From DQ towards DQG, one inequality at a time: triplet AlB, (6e, 8o)

The bond length is set to 2.02 Å. H is the Coulomb Hamiltonian of 6 electrons in the 8 natural orbitals of a ³A₂ CASSCF/def2-SVP solution, with 6 inner orbitals (4 a₁, 1 b₁, 1 b₂) kept full. This finite model is defined by its integrals in double precision, and its lower bounds say nothing about the continuum.

Orbitals (C2v labels; main atomic weights):
1 (a₁): σ; Al 3s 43%, B 2s 40%
2 (a₁): mixed σ; Al 3s 34%, B 2s 33%, Al 3p 22%
3 (b₁), 4 (b₂): π; B 2p 63%, Al 3p 36%
5 (a₁): σ; B 2p 50%, Al 3p 32%
6 (b₁), 7 (b₂): π*; Al 3p 62%, B 2p 37%
8 (a₁): σ*; Al 3p 38%, B 2p 28%, Al 3s 17%

The determinant Φ with occupations |22110000⟩ and unpaired spins up lies at −266.3028 hartree. E is H's lowest triplet eigenvalue, in millihartree (mEh) from there, and −E will be called the correlation energy. Starting from the DQ lower bound, how much does each short violated inequality of type G buy?

Energy bounds are rounded outwards (lower ones down, upper ones up). The gaps and percentages that follow come from the printed numbers.

⟨H⟩ is linear in the one- and two-electron density matrices (the moments), so its minimum under conditions that every state obeys is a lower bound, here certified in interval arithmetic. The minimizing moments are called the optimum. With annihilators a, occupations n = a†a and their total N, ⟨B†B⟩ ≥ 0 for any linear combination B of monomials aa (D), a†a† (Q) or a†a (G). With S_z = S = 1, the sum rules are ⟨X(N↑ − 4)⟩ = ⟨X(N↓ − 2)⟩ = ⟨XS₊⟩ = 0 for X = 1 or a†a.

Full CI (384 ³A₂ functions) gives a state Ψ with the leading weights |22110000⟩ 0.830, |20112000⟩ 0.057, |21011100⟩ 0.020, |21101010⟩ 0.020, |21111000⟩ 0.0089, |11210100⟩ 0.0071 and occupations 1.956, 1.774, 0.971, 0.971, 0.191, 0.057, 0.057, 0.022. Another triplet lies only about 28 mEh higher, so an optimum may resemble a mixture of states more than Ψ. Ψ proves E ≤ −98.2 and is numerically exact, so a lower bound's gap to that is its own slack. DQ gives E ≥ −604.6, a gap of 516% of the correlation energy, and DQG gives E ≥ −120.3 (23%, in 0.4 s). Each step below finds a few monomials that expose a violation in the last optimum, imposes the condition on all their combinations (a small block of its matrix), and minimizes again. Progress is given as a share of the way from DQ to DQG. Moments are uncertified, and those of the DQ optimum include the occupations 1.263, 1.068, 0.781, 0.781, 0.691, 0.519, 0.519, 0.380.

Step 1. The optimum violates G on orbitals 4 [π] and 7 [π*]. For B = a†₄↑a₇↑, B†B = (1−n₄↑)n₇↑ = n₇↑ − n₄↑n₇↑ has the mean 0.032 in Ψ, but −0.389 in that optimum. Then E ≥ −601.7, up by 2.9, and 0.6% of the way.

Step 2. The optimum violates G on orbitals 3 [π] and 6 [π*]. For B = a†₃↑a₆↑, B†B = (1−n₃↑)n₆↑ = n₆↑ − n₃↑n₆↑ has the mean 0.032 in Ψ, but −0.320 in that optimum. Then E ≥ −599.4, up by 2.3, and 1.1% of the way.

Step 3. The optimum violates G on orbitals 4 [π] and 7 [π*]. Take B₁ = a†₇↑a₄↓ and B₂ = a†₄↑a₇↓.
rounded mean of | Ψ | after step 2
B₁†B₁ = n₄↓(1−n₇↑) = n₄↓ − n₄↓n₇↑ | 0.004 | −0.019
B₂†B₂ = (1−n₄↑)n₇↓ = n₇↓ − n₄↑n₇↓ | 0.005 | −0.080
B₁†B₂ = a†₄↓a₇↑a†₄↑a₇↓ = −a†₄↑a†₄↓a₇↓a₇↑ | 0.000 | 0.315
The last column's −0.080 for B₂ is already impossible, and the cross term makes it worse. For B = B₁ − B₂, ⟨B†B⟩ = −0.019 − 0.080 − 2×0.315 = −0.729, against 0.009 in Ψ. Then E ≥ −592.6, up by 6.8, and 2.5% of the way.

Step 4. The optimum violates G on orbitals 3 [π] and 6 [π*]. Take B₁ = a†₆↑a₃↓ and B₂ = a†₃↑a₆↓.
rounded mean of | Ψ | after step 3
B₁†B₁ = n₃↓(1−n₆↑) = n₃↓ − n₃↓n₆↑ | 0.004 | −0.035
B₂†B₂ = (1−n₃↑)n₆↓ = n₆↓ − n₃↑n₆↓ | 0.005 | −0.082
B₁†B₂ = a†₃↓a₆↑a†₃↑a₆↓ = −a†₃↑a†₃↓a₆↓a₆↑ | 0.000 | 0.285
The last column's −0.082 for B₂ is already impossible, and the cross term makes it worse. For B = B₁ − B₂, ⟨B†B⟩ = −0.035 − 0.082 − 2×0.285 = −0.687, against 0.009 in Ψ. Then E ≥ −586.1, up by 6.5, and 3.8% of the way.

Step 5. The optimum violates G on orbitals 3, 4 [π] and 6, 7 [π*]. Take B₁ = a†₇↑a₄↑ and B₂ = a†₃↑a₆↑.
rounded mean of | Ψ | after step 4
B₁†B₁ = n₄↑(1−n₇↑) = n₄↑ − n₄↑n₇↑ | 0.946 | 0.269
B₂†B₂ = (1−n₃↑)n₆↑ = n₆↑ − n₃↑n₆↑ | 0.032 | 0.000
B₁†B₂ = a†₄↑a₇↑a†₃↑a₆↑ = a†₃↑a†₄↑a₇↑a₆↑ | −0.089 | −0.342
In the last column B₂ has a mean square of about zero, which by Cauchy–Schwarz leaves no room for such a cross term. For B = B₁ + B₂, ⟨B†B⟩ = 0.269 + 0.000 − 2×0.342 = −0.415, against 0.800 in Ψ. Then E ≥ −582.6, up by 3.5, and 4.5% of the way.

Step 6. The optimum violates G on orbitals 1 [σ], 2 [mixed σ], 4 [π] and 7 [π*]. Take B₁ = a†₁↓a₂↓ and B₂ = a†₄↑a₇↑.
rounded mean of | Ψ | after step 5
B₁†B₁ = (1−n₁↓)n₂↓ = n₂↓ − n₁↓n₂↓ | 0.023 | 0.106
B₂†B₂ = (1−n₄↑)n₇↑ = n₇↑ − n₄↑n₇↑ | 0.032 | 0.000
B₁†B₂ = a†₂↓a₁↓a†₄↑a₇↑ = a†₂↓a†₄↑a₇↑a₁↓ | 0.000 | 0.230
In the last column B₂ has a mean square of about zero, which by Cauchy–Schwarz leaves no room for such a cross term. For B = B₁ − B₂, ⟨B†B⟩ = 0.106 + 0.000 − 2×0.230 = −0.354, against 0.055 in Ψ. Then E ≥ −581.1, up by 1.5, and 4.9% of the way.

Step 7. The optimum violates G on orbitals 1 [σ], 2 [mixed σ], 3 [π] and 6 [π*]. Take B₁ = a†₃↑a₂↓ and B₂ = a†₁↑a₆↓.
rounded mean of | Ψ | after step 6
B₁†B₁ = n₂↓(1−n₃↑) = n₂↓ − n₂↓n₃↑ | 0.015 | 0.075
B₂†B₂ = (1−n₁↑)n₆↓ = n₆↓ − n₁↑n₆↓ | 0.001 | 0.025
B₁†B₂ = a†₂↓a₃↑a†₁↑a₆↓ = −a†₁↑a†₂↓a₆↓a₃↑ | 0.000 | −0.223
In the last column the cross term's size exceeds the Cauchy–Schwarz limit √(0.075×0.025) = 0.043. For B = B₁ + B₂, ⟨B†B⟩ = 0.075 + 0.025 − 2×0.223 = −0.346, against 0.016 in Ψ. Then E ≥ −579.8, up by 1.3, and 5.1% of the way.

Step 8. The optimum violates G on orbitals 1 [σ], 2 [mixed σ] and 5 [σ]. Take B₁ = a†₅↑a₂↓ and B₂ = a†₁↑a₂↓.
rounded mean of | Ψ | after step 7
B₁†B₁ = n₂↓(1−n₅↑) = n₂↓ − n₂↓n₅↑ | 0.858 | 0.229
B₂†B₂ = (1−n₁↑)n₂↓ = n₂↓ − n₁↑n₂↓ | 0.008 | −0.065
B₁†B₂ = −n₂↓a†₁↑a₅↑ | −0.002 | −0.306
The last column's −0.065 for B₂ is already impossible, and the cross term makes it worse. For B = B₁ + B₂, ⟨B†B⟩ = 0.229 − 0.065 − 2×0.306 = −0.448, against 0.862 in Ψ. Then E ≥ −578.6, up by 1.2, and 5.4% of the way.

Step 9. The optimum violates G on orbitals 2 [mixed σ], 5 [σ] and 8 [σ*]. Take B₁ = a†₂↓a₅↓ and B₂ = a†₅↑a₈↑.
rounded mean of | Ψ | after step 8
B₁†B₁ = (1−n₂↓)n₅↓ = n₅↓ − n₂↓n₅↓ | 0.091 | 0.191
B₂†B₂ = (1−n₅↑)n₈↑ = n₈↑ − n₅↑n₈↑ | 0.010 | −0.010
B₁†B₂ = a†₅↓a₂↓a†₅↑a₈↑ = −a†₅↑a†₅↓a₈↑a₂↓ | −0.005 | 0.244
The last column's −0.010 for B₂ is already impossible, and the cross term makes it worse. For B = B₁ − B₂, ⟨B†B⟩ = 0.191 − 0.010 − 2×0.244 = −0.307, against 0.111 in Ψ. Then E ≥ −577.2, up by 1.4, and 5.7% of the way.

Step 10. The optimum violates G on orbitals 1 [σ], 2 [mixed σ] and 5 [σ]. Take B₁ = a†₂↑a₁↓ and B₂ = a†₂↑a₅↓.
rounded mean of | Ψ | after step 9
B₁†B₁ = n₁↓(1−n₂↑) = n₁↓ − n₁↓n₂↑ | 0.086 | 0.104
B₂†B₂ = (1−n₂↑)n₅↓ = n₅↓ − n₂↑n₅↓ | 0.066 | 0.101
B₁†B₂ = (1 − n₂↑)a†₁↓a₅↓ | −0.004 | −0.250
In the last column the cross term's size exceeds the Cauchy–Schwarz limit √(0.104×0.101) = 0.102. For B = B₁ + B₂, ⟨B†B⟩ = 0.104 + 0.101 − 2×0.250 = −0.295, against 0.144 in Ψ. Then E ≥ −576.6, up by 0.6, and 5.8% of the way.

Some later steps, taken in the same way:
step | type | the block's lowest eigenvalue | E ≥ | of the way | gap over −E
15 | G | −0.13 | −564.2 | 8.3% | 475%
20 | G | −0.10 | −553.5 | 11% | 464%
30 | G | −0.12 | −545.1 | 12% | 455%
40 | G | −0.057 | −538.3 | 14% | 448%

At step 10, withdrawing the block of step 1, 2, 3, 4, 5, 6, 7, 8, 9 or 10 would cost under 0.1, under 0.1, 4.8, 3.9, 2.1, 2.4, 1.5, 2.4, 1.5 or 0.6 mEh. After step 40, the whole matrix still has an eigenvalue of −1.4 in G.